Glauber dynamics of the Ising antiferromagnet on the triangular lattice with a site on every edge

Every site of the triangular lattice with a site on every edge (each corner site has 6 neighbours; each edge site has 2 neighbours) has a spin + or −. A configuration's weight has a factor 1/2 per bond with equal spins. At rate 1 each site is redrawn given the rest. Bound the generator's least nonzero decay rate Δ, for all large periodic systems whose sides are multiples of 6 cells.

All bounds and ranges are rounded outwards (lower limits down, upper ones up). The percentage width comes from the printed bounds.

Dobrushin's bound. A one-site difference between two coupled copies heals at rate 1. It spreads to a neighbour no faster than its influence, the total variation by which it changes that neighbour's law. So Δ ≥ 1 − Σ influence. Throughout, outside neighbours are treated as independent, even if shared or adjacent, which only adds cases. A site's law, as one neighbour (the partner) changes, with one row for each value of its odds:
other neighbours | odds +:− without the partner | P(+) if the partner is +, − | influence
corner site:
+++++ | 1:32 | 1/65, 1/17 | 48/1105
++++− | 1:8 | 1/17, 1/5 | 12/85
+++−− | 1:2 | 1/5, 1/2 | 3/10
++−−− | 2:1 | 1/2, 4/5 | 3/10
+−−−− | 8:1 | 4/5, 16/17 | 12/85
−−−−− | 32:1 | 16/17, 64/65 | 48/1105
edge site:
+ | 1:2 | 1/5, 1/2 | 3/10
− | 2:1 | 1/2, 4/5 | 3/10
Here weighting corner and edge sites 7:4 multiplies each term by the neighbour's weight over the site's, and 1 − max((24/7)·0.3, (7/2)·0.3) is −1/20, so it fails.

Pairs. Minus the generator is a sum H of projectors hₓ = 1 − (conditional average over site x), which commute unless adjacent, so H² ≥ H + Σ{h,h′} over bonds. Also {h,h′} ≥ −c(th + h′/t) for any t > 0, with c the two sites' maximal correlation given the rest. The largest distinct values:
their odds without each other | joint weights | c²
1:2, 1:2 | [[1,4], [4,4]] | 12²/(5·8·5·8) = 9/100
So the largest c equals the largest influence, and this gains nothing on Dobrushin.

The coefficient of h may depend on the other sites, which h leaves alone. An exact check shows {h,h′} + ah + a′h′ ≥ 0 with these a, listed by the site's odds without its partner, for partner +, −:
corner site: 1:32 → 0.1655, −0.0077; 1:8 → 0.2002, 0.0534; 1:2 → 0.2216, 0.1655; 2:1 → 0.1655, 0.2216; 8:1 → 0.0534, 0.2002; 32:1 → −0.0077, 0.1655
edge site: 1:2 → 0.4965, 0.4965; 2:1 → 0.4965, 0.4965
Over its bonds, a site's a add up, for example, to −0.0077 + 5·0.2002 = 0.9933 amid +++++− (corner); 2·0.0534 + 4·0.2216 = 0.9932 amid ++++−− (corner); 3·0.1655 + 3·0.1655 = 0.993 amid +++−−− (corner); 4·0.2216 + 2·0.0534 = 0.9932 amid ++−−−− (corner); 5·0.2002 − 0.0077 = 0.9933 amid +−−−−− (corner); 2·0.4965 = 0.993 amid ++ (edge); 0.4965 + 0.4965 = 0.993 amid +− (edge); 2·0.4965 = 0.993 amid −− (edge). The largest possible sum is 0.9933, so Δ ≥ 0.0067.

Clusters. A semidefinite program shares the products in H² among the bonds and the connected sets of k sites, so that each set's Σb{h,h′} + Σah is ≥ 0 for every boundary. Then Δ ≥ 1 − Σa, summed over the sets that contain a site.
k | shapes | boundary cases | Δ ≥ (each a constant) | Δ ≥ (each a depends on the neighbours) | unknowns in the latter | seconds
2 | 1 | 12 | fails (≈ −0.039) | 0.00703 | 16 | 0.02
3 | 2 | 48 | fails (≈ −0.039) | 0.0498 | 54 | 0.1
4 | 2 | 88 | 0.00429 | 0.0727 | 84 | 0.7
5 | 4 | 259 | 0.0411 | 0.0865 | 158 | 10
Without the positive products of non-neighbours, k = 5 gives 0.0396.

Upper bound. Δ ≤ ⟨H²⟩/⟨H⟩ for any test function. Take Σεₓuₓ, with u = 1, −1 on +, − and ε alternating in sign, of size 2:1 on corner and edge sites. With dₓ = hₓuₓ, the ratio is 1 + 2Σ_bonds Re(ε*ε′)⟨dd′⟩/Σ_sites |ε|²⟨d²⟩. Each average lies between its extremes over all boundary conditions of a surrounding patch:
patch | ⟨d²⟩ corner | ⟨d²⟩ edge | ⟨dd′⟩ | Δ ≤
8 sites (0.02 s) | 0.417 to 0.584 | 0.719 to 0.89 | 0.125 to 0.175 | 0.401
10 sites (0.02 s) | 0.422 to 0.582 | 0.726 to 0.881 | 0.126 to 0.175 | 0.392
14 sites (0.04 s) | 0.431 to 0.579 | 0.756 to 0.83 | 0.131 to 0.173 | 0.346
20 sites (0.8 s) | 0.452 to 0.57 | 0.76 to 0.816 | 0.136 to 0.171 | 0.310
Per cell, the last is 1 + (−24·0.136)/(4·0.57 + 3·0.816). So 0.0865 ≤ Δ ≤ 0.310, a width of 72% of the upper bound.